Two-dimensional LiHe⁴⁺ at a bond length of 0.6 in a trap: a moment bootstrap for the energy, and which identities to add

An electron moves in the xz plane around two fixed nuclei on the z axis: A, of charge 3, at z = −0.3, and B, of charge 2, at z = 0.3. Its distances are a from A, b from B and r from the origin. A harmonic trap of frequency 20 is centred on the origin. E is the ground-state energy. In atomic units, without the constant Coulomb energy between A and B,
  H = −∇²/2 + V, with V = −3/a − 2/b + 200r².
A large variational calculation gives E ≈ −4.1896 (computed). The task is to prove a lower bound without a basis set.

Use the elliptic coordinates λ = 5(a + b)/3 and μ = 5(a − b)/3, and let p = λ² − μ², so that λ ≥ 1, −1 ≤ μ ≤ 1 and V = 18(−1 + λ² + μ²) − 50λ/(3p) + 10μ/(3p). The lowest state is unique and has no nodes, so it is a function of λ and μ. With Δ = ∇²,
  |∇λ|² = 100(λ² − 1)/(9p), |∇μ|² = 100(1 − μ²)/(9p), ∇λ·∇μ = 0, Δλ = 100λ/(9p), Δμ = −100μ/(9p).

Let ψ be the lowest state, ⟨X⟩ the mean of X with weight |ψ|², and g = ∇ ln ψ. For any function f, ⟨f(H − E)⟩ = 0, which after integrating by parts reads
  ⟨f|g|²/2 + f(V − E) − Δf/4⟩ = 0.
For any vector field Y, integrating by parts gives
  ⟨Y·g + div Y/2⟩ = 0,
where div(h∇v) = ∇h·∇v + hΔv. Here Y and ∇f must stay bounded near the charges, have no jumps, and grow at most like a power, so that no boundary term is left. The bootstrap keeps a few of these identities, forgets that they come from a wave function, and allows any probability distribution of the configuration and of g that satisfies them. The bound is the lowest energy of any allowed distribution. An identity that this distribution already satisfies can't improve it alone. One that it violates may not either, if other distributions tie with it. To prove a bound, add the identities with multipliers, so that f and Y become sums. Completing the square in g gives
  ⟨f(V − E) − Δf/4 + div Y/2 − |Y|²/(2f)⟩ ≤ 0, provided that f ≥ 0.
So if the function in these brackets is nowhere negative with E₀ in place of E, then (E − E₀)⟨f⟩ ≥ 0, and E ≥ E₀. “Proved” means that this was verified rigorously for all configurations by Bernstein subdivision. Proved bounds are rounded down, and the gaps and their percentages come from the bounds and E as printed. Limits are for ε → 0⁺, and a vanishing probability can still add to a mean that is large there. The distributions are rounded, so they meet even the kept identities only to within about 3% of their terms.

Each round scans a list of 28 simple identities for single additions, taking each f with its matching Y. It also looks for groups, by adding all the identities up to some degree and, if they gain, dropping the least useful in turn. It sets aside additions that gain too little, are numerically doubtful, or would bring more than 6 new identities or 17 in all. Of the rest it keeps the one with the largest estimate of ln(old gap/new gap)/(n + 1), even if another has a better bound. Here n is the number of identities added, and the gap is to the computed E. Any other additions shown are picked afterwards, and only if their bounds are worse and don't nearly tie. The tests on the distributions also come afterwards, and play no part in the choice.

Start with (1) and (2):
  (1) f = 1: ⟨|g|²⟩/2 + 18⟨−1 + λ² + μ²⟩ − 50⟨λ/p⟩/3 + 10⟨μ/p⟩/3 − E = 0.
  (2) Y = ∇λ: ⟨∇λ·g⟩ + 50⟨λ/p⟩/9 = 0.
With f = 1 and Y = 3.7∇λ, E ≥ −50 is proved, which leaves a gap of 46 to the computed E.
The allowed distribution with the lowest energy is about this one (computed), which no wave function has:
  probability 1 at λ = 1.07, μ = −1 (on the axis, 0.021 from A), with g = −3.7∇λ

Round 1. Some of the candidate identities, tested on this distribution with E = −50:
  (3) Y = λ∇λ: ⟨λ∇λ·g⟩ + 100⟨λ²/p⟩/9 − 50⟨1/p⟩/9 = 0.
    Here the left side is −44.0 + 87.8 − 38.3 ≈ 5.5.
  (4) Y = μ∇μ: ⟨μ∇μ·g⟩ + 50⟨1/p⟩/9 − 100⟨μ²/p⟩/9 = 0.
    Here the left side is 0 + 38.3 − 76.7 ≈ −38.4.
  (5) Y = ∇μ: ⟨∇μ·g⟩ − 50⟨μ/p⟩/9 = 0.
    Here the left side is 0 + 38.3 ≈ 38.3.
Adding identities to those kept so far would give (computed):
  (3): E ≥ −44
  (4): E ≥ −11
  (5): E ≥ −29
Keep (4). With f = 1 and Y = 2.5∇λ − 1.24μ∇μ, E ≥ −10.7 is proved, which leaves a gap of 6.5.
The allowed distribution with the lowest energy is about this one (computed), which no wave function has:
  probability 0.84 at λ = 1.104, μ = −0.14 (0.29 from A), with g = −2.5∇λ − 0.17∇μ
  probability 0.16 at λ = 1.104, μ = −1 (on the axis, 0.031 from A), with g = −2.5∇λ − 1.24∇μ

Round 2. Some of the candidate identities, tested on this distribution with E = −10.7:
  (5) as above.
    Here the left side is −1.30 + 4.61 ≈ 3.31.
  (3) as above.
    Here the left side is −9.6 + 19.4 − 8.0 ≈ 1.8.
  (6) f = λ: ⟨λ|g|²⟩/2 − 25⟨λ/p⟩/9 − 50⟨λ²/p⟩/3 + 18⟨λ(−1 + λ² + μ²)⟩ + 10⟨λμ/p⟩/3 − E⟨λ⟩ = 0.
    Here the left side is 12.1 − 4.4 − 29.1 + 7.9 − 3.1 + 11.8 ≈ −4.8.
  (7) f = μ: ⟨μ|g|²⟩/2 + 25⟨μ/p⟩/9 − 50⟨λμ/p⟩/3 + 10⟨μ²/p⟩/3 + 18⟨μ(−1 + λ² + μ²)⟩ − E⟨μ⟩ = 0.
    Here the left side is −6.3 − 2.3 + 15.3 + 2.5 − 4.0 − 3.0 ≈ 2.2.
  (8) Y = μ∇λ: ⟨μ∇λ·g⟩ + 50⟨λμ/p⟩/9 = 0.
    Here the left side is 5.04 − 5.09 ≈ −0.05.
Adding identities to those kept so far would give (computed):
  (3) and (5): E ≥ −7.3
  (3) and (6): E ≥ −8.3
  (5): E ≥ −9.8
  (7) and (8): E ≥ −10.1
  (3): E ≥ −8.3
Keep (3) and (5). With f = 1 and Y = (1.04 + 1.5λ)∇λ + (0.6 − 0.47μ)∇μ, E ≥ −7.4 is proved, which leaves a gap of 3.2.

Round 3. Some of the candidate identities:
  (9) Y = μ³∇μ: ⟨μ³∇μ·g⟩ + 50⟨μ²/p⟩/3 − 200⟨μ⁴/p⟩/9 = 0.
  (10) Y = λ∇μ: ⟨λ∇μ·g⟩ − 50⟨λμ/p⟩/9 = 0.
Adding identities to those kept so far would give (computed):
  (9): E ≥ −4.7
  (10): no gain (meaning under about 1% of what is left to gain)
  (8): no gain
Keep (9). With f = 1 and Y = (0.9523 + 1.5λ)∇λ + (0.61 + 0.084μ − 0.66μ³)∇μ, E ≥ −4.68 is proved, which leaves a gap of 0.49.
The allowed distribution with the lowest energy is about this one (computed), which no wave function has:
  probability 0.771 at λ = 1.27, μ = 0.1 (0.35 from B), with g = −2.86∇λ − 0.62∇μ
  probability 0.2 at λ = 1, μ = −0.91 (between A and B, 0.027 from A), with g = −2.45∇λ − 1.03∇μ
  probability 0.029 at λ = 1.272, μ = −0.91 (0.11 from A), with g = −2.86∇λ − 1.03∇μ
  probability 0.043ε at λ = 1 + ε, μ = 1 (at B), with g = −2.45∇λ − 0.034∇μ

Round 4. Some of the candidate identities, tested on this distribution with E = −4.68:
  (6) as above.
    Here the left side is 20.8 − 5.1 − 33.7 + 14.9 − 3.4 + 5.7 ≈ −0.8.
  (7) as above.
    Here the left side is −0.6 − 2.8 + 17.0 + 3.4 − 2.5 − 0.6 ≈ 13.9.
  (8) as above.
    Here the left side is −0.28 − 5.66 ≈ −5.94.
  (11) Y = μ²∇λ: ⟨μ²∇λ·g⟩ + 50⟨λμ²/p⟩/9 = 0.
    Here the left side is −0.69 + 5.72 ≈ 5.03.
  (12) Y = μ²∇μ: ⟨μ²∇μ·g⟩ + 100⟨μ/p⟩/9 − 50⟨μ³/p⟩/3 = 0.
    Here the left side is −2.0 − 11.4 + 14.7 ≈ 1.3.
  (13) f = λμ: ⟨λμ|g|²⟩/2 − 50⟨λ²μ/p⟩/3 + 10⟨λμ²/p⟩/3 + 18⟨λμ(−1 + λ² + μ²)⟩ − E⟨λμ⟩ = 0.
    Here the left side is −0.5 + 16.9 + 3.4 − 2.5 − 0.6 ≈ 16.7.
  (14) f = λ²: ⟨λ²|g|²⟩/2 + 50⟨1/p⟩/9 − 100⟨λ²/p⟩/9 − 50⟨λ³/p⟩/3 − 18⟨λ²⟩ + 10⟨λ²μ/p⟩/3 + 18⟨λ⁴⟩ + 18⟨λ²μ²⟩ − E⟨λ²⟩ = 0.
    Here the left side is 26.2 + 9.5 − 22.4 − 37.4 − 26.8 − 3.4 + 41.1 + 3.9 + 7.0 ≈ −2.3.
Adding identities to those kept so far would give (computed):
  (6): no gain
  (7), (8), (11), (12), (13) and (14): E ≥ −4.41
  (7) and (8): E ≥ −4.66
Keep (7), (8), (11), (12), (13) and (14). Leaving one of them out would give, for example (computed):
  (7), (8), (11), (12) and (13) alone: E ≥ −4.63
  (7), (8), (11), (12) and (14) alone: E ≥ −4.63
With f = 1 − 0.418μ + 0.016λ² + 0.145λμ and Y = (0.83 + 1.664λ − 0.6μ + 0.002μ²)∇λ + (0.508 + 0.017μ + 0.1μ² − 0.775μ³)∇μ, E ≥ −4.42 is proved, which leaves a gap of 0.23.
The allowed distribution with the lowest energy is about this one (computed), which no wave function has:
  probability 0.331 at λ = 1, μ = −0.02 (between A and B, 0.29 from A), with g = −2.45∇λ − 0.5∇μ
  probability 0.31 at λ = 1.237, μ = −0.87 (0.11 from A), with g = −2.77∇λ − 0.876∇μ
  probability 0.19 at λ = 1.29, μ = −0.1 (0.36 from A), with g = −2.89∇λ − 0.48∇μ
  probability 0.1 at λ = 1, μ = −0.92 (between A and B, 0.024 from A), with g = −2.41∇λ − 0.932∇μ
  probability 0.04 at λ = 1.3, μ = 0.96 (0.10 from B), with g = −3∇λ + 0.086∇μ
  probability 0.028 at λ = 1, μ = 0.89 (between A and B, 0.033 from B), with g = −2.54∇λ − 0.072∇μ
  probability 0.001 at λ = 3, μ = −1 (on the axis, 0.60 from A), with g = −5.7∇λ − 1.2∇μ

Round 5. Some of the candidate identities, tested on this distribution with E = −4.42:
  (15) Y = λ²∇λ: ⟨λ²∇λ·g⟩ + 50⟨λ³/p⟩/3 − 100⟨λ/p⟩/9 = 0.
    Here the left side is −16.7 + 37.3 − 20.3 ≈ 0.3.
  (16) Y = μ³∇λ: ⟨μ³∇λ·g⟩ + 50⟨λμ³/p⟩/9 = 0.
    Here the left side is 3.31 − 3.77 ≈ −0.46.
  (6) as above.
    Here the left side is 20.3 − 5.1 − 33.5 + 15.8 − 2.9 + 5.1 ≈ −0.3.
  (17) f = μ³: ⟨μ³|g|²⟩/2 − 50⟨μ/p⟩/3 + 25⟨μ³/p⟩ − 50⟨λμ³/p⟩/3 + 10⟨μ⁴/p⟩/3 − 18⟨μ³⟩ + 18⟨λ²μ³⟩ + 18⟨μ⁵⟩ − E⟨μ³⟩ = 0.
    Here the left side is −5.2 + 13.3 − 15.8 + 11.3 + 2.7 + 4.1 − 5.8 − 3.1 − 1.0 ≈ 0.5.
  (18) Y = λμ∇μ: ⟨λμ∇μ·g⟩ + 50⟨λ/p⟩/9 − 100⟨λμ²/p⟩/9 = 0.
    Here the left side is 2.1 + 10.2 − 12.2 ≈ 0.1.
Adding identities to those kept so far would give (computed):
  (15): E ≥ −4.395
  (6): E ≥ −4.400
  (16) and (17): E ≥ −4.358
  (18): E ≥ −4.405
Keep (16) and (17). Leaving one of them out would give, for example (computed):
  (16) alone: E ≥ −4.405
  (17) alone: no gain
With f = 1 − 0.2928μ + 0.014λ² + 0.14λμ − 0.11μ³ and Y = (0.8661 + 1.62λ − 0.28μ + 0.004μ² − 0.3μ³)∇λ + (0.558 + 0.0827μ − 0.07μ² − 0.83μ³)∇μ, E ≥ −4.363 is proved, which leaves a gap of 0.17.
One more round was tried, but did not end in a better proved bound.

With 14 identities, the gap is 0.38% of the first one.